Error bounds on the dipole moment μ_z of quartet CrN

CrN has a bond of 1.55 Å, with z pointing from Cr to N. Ĥ is the Coulomb Hamiltonian of 9 electrons (22 more are frozen) in 9 orbitals: 8σ² 3π⁴ 1δ² 9σ¹ of Hartree–Fock (ROHF) in def2-TZVP, and the 3 virtual combinations closest to the MINAO space. Its rounded integrals define a finite-basis problem, not the continuum one. Energies are in mEh, with totals counted from E(ROHF) = −1097.562 Eh. The spin-averaged Fock levels are 8σ −445 (51% on Cr), 3π −403 (73% on N), 1δ −141 (100% on Cr), 9σ −123 (91% on Cr), 4π 202 (73% on Cr) and 10σ 226 (55% on N). Percentages are uncertified weights of orbitals on atoms and, below, of vectors in excitations i → a of the ROHF determinant (only the largest are listed).

ψ is the lowest of 1472 ⁴A₂ states (in C₂v), and A is the dipole moment μ_z, Σqz over all charges q, about the centre of nuclear charge (in D). Operators are projected on these states. Enclose ⟨A⟩ in ψ from the means E, a and standard deviations σ, Δ of Ĥ, A in trial states φ: configuration interaction truncated by excitation rank. A sharp floor under the second level may be used. Bounds are rounded outwards. Widths are taken from the printed bounds; other table entries, intermediate steps and diagnostics use unrounded values.

As an exception, ratios quoted in the text come from the printed numbers. Bounds on sin θ are rounded up, and the worst-case cos θ down.

The one-electron matrix of A has the rounded eigenvalues −6.53, −5.48 (×2), 1.34, 1.61 (×2), 1.68 (×2), 4.63, and the frozen electrons add 9.14. Filling the unrounded ones from either end with 6 up spins and 3 down spins gives A₋ = −21.3 ≤ A ≤ A₊ = 29.7. Shell by shell, ROHF gives 9.142 (frozen electrons) − 2×2.455 (8σ) − 4×3.821 (3π) + 2×1.682 (1δ) + 3.444 (9σ) ≈ −4.24. The determinant's Δ² = 4×3.00² (3π → 4π) + 2×4.03² (8σ → 10σ) + 2.47² (9σ → 10σ) + … ≈ 8.66², and its σ² = 495² is 49% 8σ 3π → 4π 10σ, 34% 3π² → 4π² and 11% 8σ² → 10σ². The second ⁴A₂ level (56% 3π → 4π), rounded down, is β = −51. A verified Cholesky factorization of Ĥ − β plus a rank-one term proves that only ψ lies below it (this step needs the whole matrix, and is not timed below).

Write ψ = φ cos θ + χ sin θ, with χ ⊥ φ. Any admixture of levels above β adds to the spread of φ's energy, so (Temple, Eckart) tan θ ≤ σ/(β − E), which for CISDTQ is 117.7/(−51 + 203.6): at worst, sin θ = 0.611 and cos θ = 0.7916. If B ⪰ 0 has mean b in φ, Cauchy–Schwarz gives ⟨B⟩ ≥ ⟨ψ|B|φ⟩²/b ≥ (b cos θ − Δ sin θ)²/b for a positive bracket (Weinhold). Here a = −2.99 and Δ = 5.834. For B = A + 21.3 the bracket is 18.31×0.7916 − 5.834×0.611 = 10.93, so ⟨A⟩ ≥ −21.3 + 10.93²/18.31 ≈ −14.8. For B = 29.7 − A the bracket is 32.69×0.7916 − 5.834×0.611 = 22.31, so ⟨A⟩ ≤ 29.7 − 22.31²/32.69 ≈ 14.5.

The same steps for each trial state, with the milliseconds taken to find it, give:
φ | dimension | ms | E | σ | a | Δ | sin θ ≤ | lower | upper
ROHF | 1 | <0.1 | 0.0 | 495 | −4.244 | 8.66 | no bound, as E > β | – | –
CIS | 17 | 0.3 | −13.4 | 499 | −3.952 | 8.69 | no bound, as E > β | – | –
CISD | 154 | 2 | −174.3 | 259 | −3.01 | 6.55 | 0.903 | −21.1 | 27.7
CISDT | 610 | 25 | −187.3 | 185 | −3.59 | 6.26 | 0.805 | −19.7 | 23.2
CISDTQ | 1165 | 160 | −203.6 | 118 | −2.99 | 5.83 | 0.611 | −14.8 | 14.5
CISDTQ5 | 1429 | 260 | −209.0 | 6.28 | −3.11 | 5.58 | 0.0398 | −3.58 | −2.61

The ROHF value, −4.244, is first excluded by CISDTQ5, and that proves that correlation in this space raises ⟨A⟩ by 0.66 to 1.64 D. ⟨A⟩ is negative, as CISDTQ5 is the first to prove, so that the N end is the negative one. The width at CISDTQ5 is 86% of 1.13, the distance from ROHF's −4.24 to the uncertified true −3.11.

Diagonalization (uncertified) gives E₀ = −208.98 and ⟨A⟩ = −3.111, and locates the slack. For some of the trial states, the table compares the bound on sin θ that an exact E₀ would allow with the true value, and then shows what the error χ is made of and how much it changes ⟨A⟩:
φ | E − E₀ | Eckart's √((E − E₀)/(β − E₀)) | true sin θ | χ | unsigned cosine of χ and (A − a)φ | linear term, sin 2θ ⟨χ, Aφ⟩ | ⟨A⟩ − a
CISDTQ | 5.4 | 0.19 | 0.057 | 75% 5-fold excitations | 0.21 | −0.14 | −0.13
CISDTQ5 | 0.019 | 0.011 | 0.0034 | 83% 6-fold excitations | 0.15 | −0.0059 | −0.0059

At CISDTQ5, the bound on sin θ is 12 times the truth: it allows for an error only 158 above E₀, while the root-mean-square excitation is 1830. For CISDTQ5, (A − a)φ is 66% singles and χ mainly 6-fold excitations, and taking the two as parallel overstates the linear term 6.7-fold.

With CISDTQ5's sin θ ≤ 0.0398, other observables are bounded too:
observable | range | ROHF | a | Δ | lower | upper
Cr–N midpoint density, the density of all electrons halfway between those nuclei (in a₀⁻³) | [0.189, 0.359] | 0.3572 | 0.3395 | 0.0392 | 0.3362 | 0.3426
number of promoted electrons, the total occupation of the orbitals that ROHF leaves empty | [0, 6] | 0 | 0.46 | 0.854 | 0.39 | 0.54

Varying Cr–N, with new orbitals, CISDTQ5 gives:
Cr–N | β − E | σ | sin θ ≤ | range | a | Δ | lower | upper
1.40 Å | 218 | 4.26 | 0.0196 | [−19.5, 28.3] | −2.07 | 5.47 | −2.29 | −1.84
1.55 Å | 158 | 6.28 | 0.0398 | [−21.3, 29.7] | −3.11 | 5.58 | −3.58 | −2.61
1.70 Å | 115 | 6.64 | 0.0578 | [−23.2, 31.7] | −3.5 | 5.66 | −4.3 | −2.7
1.90 Å | 83 | 10.0 | 0.120 | [−26.1, 34.4] | −3.7 | 5.67 | −5.4 | −1.7